Lower bounds from smaller clusters, for charges (−1, +3, +1, −3) of masses (10, 5, 5, 1) in a plane

Four point charges move in a continuous plane, with H = Σ pᵢ²/2mᵢ + Σᵢ<ⱼ qᵢqⱼ/rᵢⱼ and ħ = 1. Particles 1 to 4 have charges −1, +3, +1, −3 and masses 10, 5, 5, 1. E is the bottom of the spectrum, at zero total momentum. Labels such as 12 name groups of particles. Bound E by splitting H.

Bounds are rounded outwards (lower ones down, upper ones up). Gaps, and percentages of them, come from the printed numbers.

If H is split into pieces, E is at least the sum of their ground energies. An attraction −g/r with kinetic energy νk²/2, where the momentum k is conjugate to the separation, has the ground energy −2g²/ν. An isolated pair has ν = 1/mᵢ + 1/mⱼ:
attracting pairs | g | ν | energy alone
12 | 3 | 0.3 | −60
13 | 1 | 0.3 | −20/3
24 | 9 | 1.2 | −135
34 | 3 | 1.2 | −15

Drop the repulsions (14, 23) and divide each particle's kinetic energy equally among its attractions. Rounded down, the pairs get ν₁₂ = ν₁₃ = 0.15; ν₂₄ = ν₃₄ = 0.6, so E ≥ −2[9/0.15 + 1/0.15 + 81/0.6 + 9/0.6] ≥ −433.34. Better, particle 1 gives 0.84 to 12 and 0.16 to 13; 2 gives 0.99 to 12 and 0.01 to 24; 3 gives 0.39 to 13 and 0.61 to 34; 4 gives 0.84 to 24 and 0.16 to 34. Then ν₁₂ = ν₃₄ = 0.282; ν₁₃ = 0.094; ν₂₄ = 0.842, and E ≥ −2[2 × 9/0.282 + 1/0.094 + 81/0.842] ≥ −341.34.

At zero total momentum p₁ can be eliminated, and any combination Σcₙpₙ with cⱼ − cᵢ = 1 (and c₁ = 0) is conjugate to the separation of i and j. A semidefinite program picks
k₁₂ = p₂ + 0.421p₃ + 0.742p₄, ν₁₂ = 0.268
k₁₃ = 0.196p₂ + p₃ + 0.286p₄, ν₁₃ = 0.1312
k₂₄ = −0.14p₂ + 0.106p₃ + 0.86p₄, ν₂₄ = 1.091
k₃₄ = 0.099p₂ − 0.474p₃ + 0.526p₄, ν₃₄ = 0.483
To three decimals, Σνk² is 0.299p₂² + 0.299p₃² + 1.099p₄² + 0.199p₂·p₃ + 0.2p₂·p₄ + 0.201p₃·p₄, and twice the kinetic energy is 0.3p₂² + 0.3p₃² + 1.1p₄² + 0.2p₂·p₃ + 0.2p₂·p₄ + 0.2p₃·p₄. Unrounded, the latter minus the former is positive semidefinite. So E ≥ −2[9/0.268 + 1/0.1312 + 81/1.091 + 9/0.483] ≥ −268.17.

A triple can also keep part of a repulsion. Each takes a positive part of the kinetic form, which fixes its three ν (rounded here, with their shares of the isolated values; the rest of each is spent in triples that lack that pair). Its energy is at least inf (hφ)/φ for its Hamiltonian h and any φ > 0 (Barta). Here log φ is a polynomial of 255 terms in compactified distances, and Bernstein expansions verify the infimum. With optimized shares:
123: potential −0.45/r₁₂ − 1/r₁₃ + 0.69/r₂₃, with ν₁₂ = 0.05224 (17%), ν₁₃ = 0.18756 (63%), ν₂₃ = 0.08203 (21%). Its pair 13 alone would have −10.66, and the triple is above −10.834.
124: potential −2.55/r₁₂ − 5.58/r₂₄ + 3/r₁₄, with ν₁₂ = 0.2436 (81%), ν₂₄ = 0.6996 (58%), ν₁₄ = 0.5250 (48%). Its pair 24 alone would have −89.01, and the triple is above −92.103.
234: potential −3.42/r₂₄ − 3/r₃₄ + 2.31/r₂₃, with ν₂₄ = 0.5000 (42%), ν₃₄ = 0.7856 (65%), ν₂₃ = 0.1289 (32%). Its pair 24 alone would have −46.79, and the triple is above −53.994.
No attraction goes to 134. So E ≥ −10.834 − 92.103 − 53.994 ≥ −156.94.

From above, 200 correlated Gaussians give E ≤ −149.85, in ball arithmetic. Relative to that energy:
pieces | E ≥ | gap | seconds
pairs, equal shares | −433.34 | 189% | –
pairs, tuned shares | −341.34 | 128% | –
pairs, mixed momenta | −268.17 | 79% | 0.04
triples | −156.94 | 4.7% | 200
Thus −156.94 ≤ E ≤ −149.85, from the row for triples. Triples close 94% of the gap that pairs leave.

The rest is uncertified. The triples' own trial energies add up to −155.36, so up to about 22% of their gap comes from bounding them, and the rest from the splitting. With the repulsions dropped, the best triples would give about −260. In the Gaussian state the repulsion is 43.2 (14) and 25.1 (23), or 58% of the pairs' gap of 118.32. Each triple's mean in that state exceeds its bound. The last column is the loss, relative to |E|, of the best splitting without that triple and its copies.
triple | mean | excess, over all copies | loss without it
123 | −9.490 | 1.344 | 1.5%
124 | −89.593 | 2.510 | 32%
234 | −50.775 | 3.219 | 20%

The relaxations' optimal ⟨1/r⟩, beside the Gaussian state's:
pairs | coupling | pairs' optimum | triples' optimum | Gaussians
12 | −3 | 44.8 | 28 | 28.5
13 | −1 | 30.5 | 15 | 10.7
14 | +3 | dropped | 13 | 14.4
23 | +3 | dropped | 8.9 | 8.38
24 | −9 | 33.0 | 27 | 27.1
34 | −3 | 24.8 | 12 | 9.37